Density-matrix conditions for a ring of 11 sites in the Hubbard model

The 11 sites have one orbital each, and the 11 bonds are 1–2–…–11 and 1–11. The Hamiltonian is H = −t Σ hᵢⱼ + U Σ nᵢ↑nᵢ↓, where hᵢⱼ = Σσ (c†ᵢσ cⱼσ + h.c.) hops along a bond. Here t = 1 and U = 8, so energies are in units of t.

We bound E₀, the lowest energy of this finite lattice model with 10 electrons and any spin, by minimizing ⟨H⟩ under conditions that every two-electron density matrix obeys. The dual solutions are verified in interval arithmetic.

Bounds are rounded outwards (lower ones down, upper ones up). Gaps, gains and their percentages come from the printed numbers.

The one-electron levels are −2, −1.683 (twice), −0.831 (twice), 0.285 (twice), 1.310 (twice) and 1.919 (twice), so 10 free electrons close a shell below a gap of 1.116. The best determinant found, with Sᶻ = 1, gives E₀ ≤ −3.602 and a Lanczos vector of spin 0 over 213,444 determinants gives E₀ ≤ −5.301, a correlation energy of 1.699.

Averaged over spin rotations and the 22 permutations of the sites that preserve H, the one- and two-electron density matrices have 222 distinct entries, which fix ⟨H⟩ and are tied by ⟨Σnᵢ⟩ = 10 and ⟨c†c(Σnᵢ − 10)⟩ = 0. Condition D asks for ⟨A†A⟩ ≥ 0 for every combination A of products cc, which gives blocks of 66 singlet and 55 triplet pairs. Alone, it lets all 45 electron pairs take the ground state of two electrons with the one-body terms divided by 9. That energy is at least −0.4268 for a singlet and −0.4092 for a triplet, so E₀ ≥ 45×(−0.4268) = −19.2060. This puts 8.08 electrons in one orbital.

Q does the same for c†c†, and G for c†c less a constant, with 121 charge and 121 spin operators. T1 and T2 ask for ⟨A†A + AA†⟩ ≥ 0 with A made of ccc or of c†cc, in which three-electron terms cancel. Here their terms lie on at most two sites or on one of the 11 connected triples. Symmetry splits the blocks further.

conditions | largest block | seconds | E₀ ≥ | gap/correlation energy
DQ | 36 | 0.3 | −10.192 | 288%
DG | 61 | 0.9 | −7.055 | 103%
DQG | 61 | 1.1 | −6.697 | 82%
DQG + T1 | 66 | 1.4 | −6.120 | 48%
DQG + T2 terms within a bond | 61 | 1.1 | −6.498 | 70%
DQG + T2 terms on any two sites | 171 | 2.9 | −5.931 | 37%
DQG + T1 + T2 | 204 | 6.2 | −5.697 | 23%

The optima found violate the missing conditions by these lowest eigenvalues, for A with a unit vector of coefficients over distinct products of spin orbitals.

optimum | Q (singlet, triplet) | G (charge, spin) | T1 (spin ½, 3/2) | T2 (spin ½, 3/2)
D | −3.5, −3.5 | −10, −32 | −1.9, −1.1 | −9.2, −8.2
DQ | imposed | −0.88, −0.93 | −0.16, −0.079 | −0.93, −0.87
DG | −0.13, −0.0073 | imposed | −0.083, −0.041 | −0.093, −0.092
DQG | imposed | imposed | −0.048, −0.022 | −0.076, −0.065
DQG + T1 | imposed | imposed | imposed | −0.058, −0.075

A most violated T2 operator at the DQG optimum has 24%, 57% and 19% of its weight on one, two and three sites. Of the 1.000 that T1 and T2 gain together, T1 alone brings 58% and T2 within bonds 20%. Taking one block out of DQG lowers its unrounded bound by 1.188 for D's singlets, 0.476 for G's spin block, 0.356 for Q's singlets, 0.162 for G's charge block and 0.033 for D's triplets, and by under 0.001 for Q's triplets. Some of the uncertified optimal moments compare with the symmetry-averaged trial state's as follows.

moment | DQ | DQG | all five | trial state
⟨n₁↑n₁↓⟩ | 0.011 | 0.021 | 0.033 | 0.033
⟨h₁₂⟩ | 1.015 | 0.775 | 0.784 | 0.748
⟨S₁·S₂⟩ | −0.850 | −0.365 | −0.331 | −0.337
natural occupation 4 | 1.707 | 1.301 | 1.328 | 1.422
natural occupation 5 | 1.707 | 1.301 | 1.328 | 1.422
natural occupation 6 | 0.196 | 0.548 | 0.417 | 0.420
natural occupation 7 | 0.196 | 0.548 | 0.417 | 0.420

As the electron number N varies, the first three rungs give these lower bounds.

N | best determinant | trial spin | E₀ ≤ | DQ | DG | DQG | last gap/correlation energy
6 | −6.782 | 0 | −8.110 | −9.717 | −8.481 | −8.464 | 27%
7 | −6.457 | 1/2 | −7.883 | −10.394 | −8.806 | −8.721 | 59%
8 | −5.498 | 1 | −7.428 | −10.765 | −8.767 | −8.526 | 57%
9 | −4.557 | 1/2 | −6.493 | −10.800 | −8.282 | −7.909 | 73%
10 | −3.602 | 0 | −5.301 | −10.192 | −7.055 | −6.697 | 82%
11 | −2.472 | 1/2 | −3.530 | −7.770 | −4.359 | −4.284 | 71%
12 | 4.398 | 0 | 2.871 | −2.010 | −0.009 | 1.308 | 102%